Bounds on the spin states of a dimer of edge-sharing t₂g ions with two electrons

The cluster has six orbitals and two electrons, with model parameters in eV:
- ions A and B: orbitals xz, yz and xy at ε = 0; U = 2, J = 0.3
Each atom has Σ εᵢnᵢ + U Σ nᵢ↑nᵢ↓, plus Kanamori's (U − 5J/2)nᵢnⱼ − 2J Sᵢ·Sⱼ + J(c†ᵢ↑c†ᵢ↓cⱼ↓cⱼ↑ + h.c.) for each pair of its orbitals. The hopping −t Σσ (c†ᵢσ cⱼσ + h.c.) has t = 1.4 for A(xy)–B(xy); t = −0.2 for A(xz)–B(yz) and A(yz)–B(xz).

E(S) is this finite model's lowest energy with total spin S. Which spin is lowest, and how much of the Hilbert space does a proof need?

Bounds are rounded outwards (lower ones down, upper ones up, after a tiny safety margin that can shift even round values). Differences and percentages come from the printed numbers.

Write n(s) for an atom with n electrons and spin s. The atomic multiplets used below are
- A and B: 0(0) at 0; 1(1/2) at 0; 2(1) at 1.1; 2(0) at 1.7 and 2.6

Sort the states of spin S into classes by the multiplet on each atom, merging classes that differ by a symmetry of the bond pattern. If a state's parts have lengths xₖ, then ⟨H⟩ ≥ Σ fₖxₖ² − 2Σ τₖₗxₖxₗ, where fₖ is class k's atomic energy and τₖₗ, for l < k, is the norm of the hopping between two classes. So this comparison matrix's lowest eigenvalue bounds E(S) from below. H also conserves the parity of the electron count in each of {A(xz), B(yz)}, {A(yz), B(xz)} and {A(xy), B(xy)}, so each parity sector can have its own matrix, and E(S) is at least the least of their bounds. Numerically a lowest state lies in (even, even, even) for S = 0 and (even, odd, odd) for S = 1. There the matrix has three classes for S = 0 and two classes for S = 1.

class | A B | f | τ to earlier rows, S = 0 | τ to earlier rows, S = 1 | x² at the bound, S = 0 | true weight
1 | 1(1/2) 1(1/2) | 0 | – | – | 0.662 | 0.663
2 | 2(1) 0(0) | 1.1 | no such state | 1.60 to 1 | – | –
3 | 2(0) 0(0) | 1.7 | 2.30 to 1 | no such state | 0.253 | 0.255
4 | 2(0) 0(0) | 2.6 | 1.65 to 1 | no such state | 0.085 | 0.082

With their entries unrounded, the matrices' lowest eigenvalues are at least −2.0122 and −1.1419. Next, keep all states below a cut in f. Alone they give an upper bound. Keeping their coupling to the rest, whose own block is replaced by floors from its comparison matrix, gives a lower bound. For S = 0 the cut keeps 9 of 21 states. The last row is a verified diagonalization, and the others took 0.03 s in all.

method | E(0) | E(1)
classes by charge alone | ≥ −2.077 | ≥ −1.142
classes by multiplet | ≥ −2.013 | ≥ −1.142
classes by multiplet and parity | ≥ −2.013 | ≥ −1.142
cut at 1 eV | [−1.988, 0.001] | [−1.142, 0.001]
all states | [−1.9875, −1.9874] | [−1.1419, −1.1418]

For S = 0 the multiplet bound in the sector shown misses the last row's upper end by 0.0248 eV, or 1.2% of |E(0)|, which measures the gain from hopping. Making the true state's couplings between classes all negative changes nothing, so the slack comes from its parts not attaining the norms and floors. The ground state is a singlet, and the triplet is 845.5 to 845.7 meV higher. Given its upper bound, the rows down to classes by charge alone already exclude the other spin shown.

With every hopping scaled, the bound by multiplet and parity and a numerical eigenvector give these brackets.

factor | E(0) | E(1) | width/|E(0)|
0.25 | [−0.2310, −0.2273] | [−0.13008, −0.13007] | 1.6%
0.5 | [−0.744, −0.733] | [−0.42083, −0.42082] | 1.5%
1.5 | [−3.369, −3.329] | [−1.91222, −1.91221] | 1.2%
2 | [−4.753, −4.699] | [−2.69693, −2.69692] | 1.1%